Where Temple's bound loses for ¹Σ⁺, ³Σ⁺ and ³Π in LiHe₃⁷⁺ (line, R = 1 bohr)

Two electrons move in the continuum around fixed nuclei: Li, He(1), He(2) and He(3) lie on a line in that order, with spacing R, where R = 1. In atomic units Ĥ = h₁ + h₂ + 1/r₁₂, with h = −∇²/2 − 3/r_Li − 2/r_He(1) − 2/r_He(2) − 2/r_He(3). Energies omit the nuclear repulsion, 2·4/1 + 6/1 + 4/2 + 6/2 + 6/3 = 21. The point group is C∞v, of whose rotations about the z axis only multiples of 45° are used to sort the states. In each of the sectors ¹Σ⁺ (totally symmetric), ³Σ⁺ and ³Π (transforming like x), the levels are E₀ ≤ E₁ ≤ …, with each multiplet counted once. How is a trial function's residual spread over kinetic energy, and what does weighting it gain?

Bounds are rounded outwards (lower ones and ρ down, upper ones up), and gaps and percentages come from the printed numbers. Gaps, w and w·m are rounded up, and shares of ‖r‖² down.

Certified lower bounds on the levels of h include −8.622 (1σ), −7.547 (2σ), −6.243 (3σ), −4.670 (1π) and −3.789 (2π). Their sums bound the levels of Ĥ, as the repulsion is positive. Bazley's projection, 1/r₁₂ ≥ (Q r₁₂ Q)⁻¹ with Q spanned by the pairs of 39 orbitals, restores part of it:

sector | some low configurations without repulsion | Bazley's E₀ ≥ | Bazley's E₁ ≥
¹Σ⁺ | (1σ)² −17.244, 1σ 2σ −16.169, (2σ)² −15.094 | −16.061 | −15.111
³Σ⁺ | 1σ 2σ −16.169, 1σ 3σ −14.865, 2σ 3σ −13.790 | −15.534 | −14.185
³Π | 1σ 1π −13.292, 1σ 2π −12.411, 2σ 1π −12.217 | −12.595 | −11.813

For a normalized ψ of K symmetrized correlated Gaussians, λ = ⟨Ĥ⟩ is an upper bound and r = (Ĥ − λ)ψ is the residual. If λ < ρ ≤ E₁, then (Ĥ − E₀)(Ĥ − ρ) ≥ 0, which gives Temple's E₀ ≥ λ − ‖r‖²/(ρ − λ). Even with half its kinetic energy, h is certified to stay above −15.5. So with T the electrons' kinetic energy and any s > 0, Ĥ + c ≥ (T + s)/2 for c = 31 + s/2. Dividing the product by Ĥ + c discounts the residual's short wavelengths, and gives the weighted bound E₀ ≥ λ − μ(ρ + c)/(ρ − λ) for a certified μ ≥ 2⟨r|(T + s)⁻¹|r⟩. Both norms are rounded up far enough to cover the rounding of λ.

Both norms come from m(t) = ⟨r|exp(−tT)|r⟩, in which kinetic energies above about 1/t are damped: ‖r‖² = m(0), and μ must be at least 2∫exp(−st)m(t)dt over t > 0. That integrand is convex, so trapezoids overestimate it, and any μ ≥ Σ w·m will do. The weight w is exp(−st) times the lengths of the intervals beside t, with 2/s for the unbounded one. Each sector's first table has m for several bases, and that sum for the largest, all rounded up. Its second compares some smaller bases' gaps with their error, estimated by the height δ of their λ above the best one.

¹Σ⁺ has ρ = −15.111, s = 5 and c = 33.5:

t | m, K = 16 | m, K = 64 | m, K = 256 | w | w·m
0 | 16.6 | 4.18 | 0.617 | 5.00×10⁻⁶ | 3.09×10⁻⁶
5×10⁻⁶ | not computed | not computed | 0.0708 | 2.00×10⁻⁵ | 1.42×10⁻⁶
2×10⁻⁵ | not computed | not computed | 0.0297 | 9.50×10⁻⁵ | 2.83×10⁻⁶
0.0001 | not computed | 0.887 | 0.00978 | 0.000480 | 4.70×10⁻⁶
0.0005 | 6.45 | 0.319 | 0.00301 | 0.00190 | 5.72×10⁻⁶
0.002 | 2.80 | 0.116 | 0.000995 | 0.00941 | 9.37×10⁻⁶
0.01 | 0.743 | 0.0281 | 0.000249 | 0.0457 | 1.14×10⁻⁵
0.05 | 0.142 | 0.00439 | 2.93×10⁻⁵ | 0.148 | 4.34×10⁻⁶
0.2 | 0.0166 | 0.000466 | 3.07×10⁻⁶ | 0.203 | 6.24×10⁻⁷

The sum is at most 4.35×10⁻⁵. With μ = 4.35×10⁻⁵ and λ = −15.997634 the gap is 4.35×10⁻⁵·18.389/0.886634 ≤ 0.000903, against Temple's 0.617/0.886634 ≤ 0.696. So E₀ ∈ [−15.998537, −15.997634].

K | λ | δ | ‖r‖² | μ | Temple gap/δ | weighted gap/δ
4 | −15.603 | 0.395 | 26.2 | 0.527 | 135 | 50
8 | −15.831 | 0.167 | 21.8 | 0.265 | 181 | 41
16 | −15.946 | 0.0516 | 16.6 | 0.106 | 385 | 45
32 | −15.985 | 0.0126 | 9.29 | 0.0266 | 844 | 44
64 | −15.9958 | 0.00183 | 4.18 | 0.00458 | 2582 | 52

³Σ⁺ has ρ = −14.185, s = 5 and c = 33.5:

t | m, K = 16 | m, K = 64 | m, K = 256 | w | w·m
0 | 15.6 | 3.88 | 0.648 | 5.00×10⁻⁶ | 3.24×10⁻⁶
5×10⁻⁶ | not computed | not computed | 0.0690 | 2.00×10⁻⁵ | 1.38×10⁻⁶
2×10⁻⁵ | not computed | not computed | 0.0237 | 9.50×10⁻⁵ | 2.26×10⁻⁶
0.0001 | not computed | 0.665 | 0.00710 | 0.000480 | 3.41×10⁻⁶
0.0005 | 5.51 | 0.211 | 0.00209 | 0.00190 | 3.98×10⁻⁶
0.002 | 2.40 | 0.0764 | 0.000717 | 0.00941 | 6.75×10⁻⁶
0.01 | 0.613 | 0.0206 | 0.000168 | 0.0457 | 7.68×10⁻⁶
0.05 | 0.106 | 0.00345 | 2.15×10⁻⁵ | 0.148 | 3.19×10⁻⁶
0.2 | 0.0137 | 0.000404 | 1.87×10⁻⁶ | 0.203 | 3.80×10⁻⁷

The sum is at most 3.23×10⁻⁵. With μ = 3.23×10⁻⁵ and λ = −15.511948 the gap is 3.23×10⁻⁵·19.315/1.326948 ≤ 0.000471, against Temple's 0.648/1.326948 ≤ 0.489. So E₀ ∈ [−15.512419, −15.511948].

K | λ | δ | ‖r‖² | μ | Temple gap/δ | weighted gap/δ
2 | −14.792 | 0.720 | 29.7 | 0.842 | 68 | 37
4 | −15.154 | 0.358 | 29.0 | 0.550 | 84 | 31
8 | −15.357 | 0.155 | 22.4 | 0.270 | 123 | 29
16 | −15.470 | 0.0419 | 15.6 | 0.0877 | 290 | 31
64 | −15.5106 | 0.00135 | 3.88 | 0.00337 | 2168 | 36

³Π has ρ = −11.813, s = 10 and c = 36 (its Gaussians also reach ³Φ, which Bazley's bound puts above −10.602):

t | m, K = 16 | m, K = 64 | m, K = 256 | w | w·m
0 | 8.49 | 2.16 | 0.496 | 2.00×10⁻⁵ | 9.92×10⁻⁶
2×10⁻⁵ | not computed | not computed | 0.0284 | 0.000100 | 2.84×10⁻⁶
0.0001 | not computed | 0.411 | 0.0115 | 0.000480 | 5.52×10⁻⁶
0.0005 | 2.43 | 0.168 | 0.00454 | 0.00190 | 8.63×10⁻⁶
0.002 | 1.03 | 0.0611 | 0.00198 | 0.00932 | 1.85×10⁻⁵
0.01 | 0.352 | 0.0183 | 0.000675 | 0.0435 | 2.94×10⁻⁵
0.05 | 0.0827 | 0.00313 | 0.000143 | 0.116 | 1.66×10⁻⁵
0.2 | 0.0120 | 0.000326 | 1.96×10⁻⁵ | 0.0474 | 9.30×10⁻⁷

The sum is at most 9.24×10⁻⁵. With μ = 9.24×10⁻⁵ and λ = −12.57493 the gap is 9.24×10⁻⁵·24.187/0.76193 ≤ 0.00294, against Temple's 0.496/0.76193 ≤ 0.651. So E₀ ∈ [−12.57787, −12.57493].

K | λ | δ | ‖r‖² | μ | Temple gap/δ | weighted gap/δ
2 | −12.096 | 0.479 | 21.0 | 0.456 | 155 | 81
4 | −12.330 | 0.245 | 15.9 | 0.228 | 126 | 44
8 | −12.484 | 0.0909 | 12.5 | 0.110 | 205 | 44
16 | −12.547 | 0.0279 | 8.49 | 0.0440 | 415 | 52

At most 2.72 m(t) of ‖r‖² can lie at kinetic energies T < 1/t, so the rest lies higher. That share is shown for the largest basis, using a lower bound on its ‖r‖². The table also gives the factors by which the error and the two norms fall as K grows, and the enclosure's width relative to the ionization energy (the ion's ground energy, from a separate trial function, less this level's upper bound: −8.612 + 15.997 = 7.385 for ¹Σ⁺, −8.612 + 15.511 = 6.899 for ³Σ⁺, −8.612 + 12.574 = 3.962 for ³Π).

sector | share of ‖r‖² | K | δ falls by | μ by | ‖r‖² by | width | seconds for the largest basis
¹Σ⁺ | 1 − 2.72·0.0297/0.616 ≥ 86% at T > 50000 | 16 → 64 | 28 | 23 | 4.0 | 0.012% | 33
³Σ⁺ | 1 − 2.72·0.0690/0.646 ≥ 70% at T > 200000 | 8 → 64 | 115 | 80 | 5.8 | 0.0068% | 32
³Π | 1 − 2.72·0.0284/0.495 ≥ 84% at T > 50000 | 4 → 16 | 8.8 | 5.2 | 1.9 | 0.074% | 57